Sum-rule bounds on the frontier π polarizability of pyracylene

Pyracylene, C₁₄H₈, has the SMILES C1=Cc2ccc3C=Cc4ccc1c2c34, whose order numbers its heavy atoms. It is held planar, with these (y, z) in Å and their images under y → −y and z → −z: C1 (0.68, 2.85), C3 (−1.18, 1.44), C4 (−2.37, 0.73), C13 (0, 0.68). Hydrogens lie on the outer bisectors, with C–H = 1.09 Å. Ĥ is the Coulomb Hamiltonian of 8 of its 14 valence π electrons (84 electrons in all are frozen) in 9 orbitals: π₄² π₅² π₆² π₇² of Hartree–Fock (RHF) in 6-31G, and the lowest 5 of the 7 virtual π combinations closest to the STO-3G space. Its rounded integrals define a finite-basis problem, not the continuum one. Energies are in Eh, with totals counted from E(RHF) = −534.571 Eh. The Fock levels are π₄ −0.367, π₅ −0.316 (21% each on C13 and C14), π₆ −0.312, π₇ −0.275, π₈ 0.090, π₉ 0.217 (19% each on C13 and C14), π₁₀ 0.234, π₁₁ 0.312 and π₁₂ 0.359. Percentages are uncertified weights of orbitals on atoms and, below, of vectors in excitations i → a of the RHF determinant (only the largest are listed).

ψ is the lowest of 1368 ¹Ag states (in D₂h). An excited state n, at ω above it, has strength s = |⟨n|Y|ψ⟩|², where Y sums the electrons' coordinates. Bound α_yy = 2Σs/ω, and likewise α_zz, in atomic units, from the sums m_k = Σsωᵏ, which are expectation values in ψ, and a sharp floor under ω. Bounds are rounded outwards. Widths are taken from the printed bounds; other table entries, intermediate steps and diagnostics use unrounded values.

Y takes ψ into 1308 excited ¹B₂u states, as 23% π₅ → π₈, 22% π₆ → π₉ and 20% π₇ → π₁₀. The lowest (69% π₅ → π₈) has ω ≥ Δ = 0.225. Both ψ and Δ come from an untimed diagonalization, and are then verified. The sums are m₀ = 15.1513, m₁ = 6.15488, m₂ = 2.61238 and m₃ = 1.17665. Putting every ω at Δ gives Unsöld's α_yy ≤ 2m₀/Δ = 30.303/0.225 ≈ 135. The mean is a₁ = m₁/m₀ = 0.40623, so by convexity α_yy ≥ 30.303/0.40623 ≈ 74.5. With the variance b₁² = m₂/m₀ − a₁² ≈ 0.00740, the worst case is a 2×2 matrix with elements a₁, b₁ and a* that has one level at Δ. That needs a* = 0.225 + 0.00740/(0.40623 − 0.225) ≈ 0.2658, so α_yy ≤ 30.303/(0.40623 − 0.00740/0.2658) ≈ 80.1. From m₃ the true element is a₂ ≈ 0.6236, and 30.303/(0.40623 − 0.00740/0.6236) > 76.83 is a lower bound again. In general the sums through m_2k fix k Lanczos steps, and α_yy = 2m₀/(a₁ − b₁²/(a₂ − b₂²/…)). As the derivatives of 1/ω alternate in sign, this is too low when cut off after a_k (Gauss), and too high when closed by the a* that puts a pole at Δ (Radau):
k | a_k | b_k | a* | α_yy ≥ | ≤ | width/middle
1 | 0.4062 | 0.08601 | 0.2658 | 74.5 | 80.1 | 7.2%
2 | 0.6236 | 0.2711 | 0.4304 | 76.83 | 77.73 | 1.2%
3 | 0.8276 | 0.3835 | 0.5952 | 77.22 | 77.44 | 0.28%
4 | 1.076 | 0.5135 | 0.7739 | 77.317 | 77.378 | 0.079%
5 | 1.227 | 0.5752 | 0.9549 | 77.348 | 77.367 | 0.025%

The 5 steps take 8 ms. At k = 2, Gauss puts the rounded strengths 13.52 at 0.376 and 1.64 at 0.654, and Radau 1.15 at 0.225, 13.58 at 0.409 and 0.42 at 0.827. The uncertified spectrum's main lines are 0.555 at 0.284 (52% π₄ → π₈), 9.95 at 0.380 (48% π₆ → π₉) and 2.25 at 0.491 (63% π₅ → π₁₂). Radau's pole at Δ gives 13% of its bound, but the real level only 4.0% of α_yy. The upper side has 41% of the unrounded slack. The oscillator strengths sum to 2m₁ = 12.3, against 8 active electrons, and Kirkwood's continuum formula 4m₀²/8 = 114.8 is no lower bound here: it exceeds the upper one.

Z takes ψ into 1308 excited ¹B₁u states, as 36% π₆ → π₈, 31% π₇ → π₁₁ and 20% π₅ → π₉. The lowest (81% π₆ → π₈) has ω ≥ Δ = 0.257. Here m₀ = 11.21, so α_zz ≤ 22.42/0.257 ≈ 87.3, and then:
k | a_k | b_k | a* | α_zz ≥ | ≤ | width/middle
1 | 0.4113 | 0.1042 | 0.3274 | 54.5 | 59.3 | 8.4%
2 | 0.6736 | 0.3425 | 0.5959 | 56.72 | 57.70 | 1.7%
3 | 0.8112 | 0.4009 | 1.003 | 57.36 | 57.59 | 0.40%
4 | 1.265 | 0.4646 | 1.081 | 57.526 | 57.567 | 0.071%

By each table's last row, the difference α_yy − α_zz lies in [19.781, 19.841], and its sign is settled at k = 1. At a frequency ν < 0.225, 2/ω becomes 1/(ω − ν) + 1/(ω + ν). At k = 5, the ν² coefficient of α_yy lies in [557.4, 562.0], and α_yy(ν) in:
ν | k = 1 | k = 2 | k = 5
0.068 | [76.7, 83.9] | [79.3, 80.7] | [80.029, 80.076]
0.14 | [84.6, 101.8] | [88.6, 93.1] | [90.46, 90.86]
0.2 | [98.4, 187.2] | [105, 138] | [112.1, 119.4]